A moment bootstrap for the Kondo lattice model on the square lattice at n = 3/8

Spin-½ electrons move on an infinite two-dimensional lattice. Each site i also has a localized spin ½, labelled i′. The bond vectors, in the lattice basis, are (1,0), (0,1). Each site has four bonds.

  H = −Σ_bonds t T_ij + Σ_sites J_K S_i·S_i′,

with T_ij = Σ_σ (c†_iσ c_jσ + h.c.), n_i = n_i↑ + n_i↓ and S_i the spin at i. Here t = 1 and J_K = 1.5. There are n = 3/8 electrons per site, and e is the ground-state energy per site. Which families of operators raise the lower bound on e most?

Bounds on e are rounded outwards (lower ones down, upper ones up). Gaps and percentages come from the rounded bounds.

For any operators O_a, the matrix ⟨O_a† O_b⟩ is positive semidefinite. The expectation values (moments) of a ground state averaged over the symmetries of H obey this. So the least energy of all symmetric moments that do, and that have the given density, is a lower bound, which a sum of squares certifies. Sites are named by position, so 10 is the site at (1,0). The equation of motion
  [c↑(11), H] = −[c↑(01) + c↑(10) + c↑(12) + c↑(21)] + 0.75(S(11′)·σ c(11))↑
suggests which O to try, with σ the Pauli matrices.

Positive density matrices on single bonds, kept throughout, give e ≥ −1.7993. At that optimum the amplitudes g = ⟨c†_i↑ c_j↑⟩ around the unprimed orbital of a site have Σg² = 4 × 0.1855² ≈ 0.138, within Pauli's limit ⟨n↑⟩(1 − ⟨n↑⟩) = 0.1875 × 0.8125 ≈ 0.152. Operators are taken from windows: those of radius 0 to 2, counted in bonds, around the sites 00 01 hold 2, 8 and 18 sites. Taking as O every c_i and c†_i in the largest window gives −1.5795. That optimum has Σg² = 4 × 0.1472² ≈ 0.087. The orbital is empty, spin up, spin down or doubly occupied with probabilities 0.625, 0.1875, 0.1875 and 0, for which Cauchy–Schwarz allows 0.1875(√0.625 + √0)² ≈ 0.117. Adding b_iσ = (2n_i,−σ − 1)c_iσ and S_i′ c_i gives −1.2857. With windows of radius 0, 1 and 2 this bound is −1.7993, −1.3555 and −1.2857.

Upper bounds come from trial states. Uncorrelated sites, filled at random so as to minimize just the on-site terms, have energy −27/64. A Fermi sea among frozen local spins (hardly any net spin) gives e ≤ −1.1230. Separate strips holding 3/4 of the bonds, in matrix-product states of bond dimension 50, give e ≤ −1.0594. A gap is the distance from a lower bound to −1.1230, relative to the energy −27/64 + 1.1230 ≈ 0.7011 gained over the uncorrelated sites.

Each round now tries every remaining family and keeps the best. One-site operators fill the window of radius 2, and the others that of radius 1, which has 9 bonds. Here a pair i, j is a bond; a triple i, j, k is any three connected sites; l is two bonds from i; ñ_i = n_i − 1. Adjoints and all spin components are included, and an index may be primed. A ground state also has ⟨[H, O]⟩ = 0, which is tried for number-conserving O of low degree whose equation needs no new moments. Each entry is the rise of the rounded lower bound, in percent of the distance 0.1627 from −1.2857 to the upper bound, and 0 stands for anything under 0.05.
family | new moments at first | round 1 | round 2
{n_i, n_i², S_i S_i′, S_i, c†_i c_j} | 189 | 0 | 0
{c_i c_i, c_i c_j} | 33 | 0 | 0
ñ_i c_j | 76 | 0 | 0.1
S_i c_j | 265 | 7.7 | kept
c†_i c_j c_j | 76 | 0.1 | 0.1
S_i S_j | 168 | 0 | 0
{c†_i b_j, b†_i b_j} | 135 | 0 | 0
S_i b_j | 265 | 1.0 | 0.1
c†_i c_j c_k | 816 | 0 | 0.1
c†_i c_l | 53 | 0 | 0
S_i c_l | 499 | 0.1 | 0.8
⟨[H, O]⟩ = 0 | 0 | no equations | 0
Once S_i c_j is in, the gain from S_i c_l grows from 0.1% to 0.8%.

In the ladder each row adds to those above it. The last columns are some uncertified means at one optimum. Sums and limits use their unrounded values.
added | moments | largest matrix | seconds for this solve alone | lower bound | gap | S_i·S_i′ | T_ij | Σg² | its Cauchy–Schwarz limit
bonds only | 36 | 10 | <0.1 | −1.7993 | 96% | −0.210 | 0.742 | 0.138 | 0.117
c_i | 46 | 18 | <0.1 | −1.5795 | 65% | −0.268 | 0.589 | 0.087 | 0.117
{b_i, S_i′ c_i} | 106 | 54 | 0.1 | −1.2857 | 23% | −0.148 | 0.532 | 0.071 | 0.148
S_i c_j | 371 | 90 | 0.8 | −1.2732 | 21% | −0.142 | 0.530 | 0.070 | 0.149
S_i c_l | 1019 | 138 | 6 | −1.2719 | 21% | −0.142 | 0.530 | 0.070 | 0.149

From the bound −1.2719 after round 2, leaving out {b_i, S_i′ c_i} costs 0.1484; c_i costs 0.1143; S_i c_j costs 0.0137; S_i c_l costs 0.0013.

The gap 0.1489 of the best bound splits among the terms of H by the difference of their uncertified means:
term | coefficient per site | mean in the bound | in the best trial state | part of the gap
S_i·S_i′ | 1.5 | −0.1418 | −0.0286 | 0.170
T_ij | −2 | 0.5296 | 0.5401 | −0.021

Result: −1.2719 ≤ e ≤ −1.1230, a gap of 21%.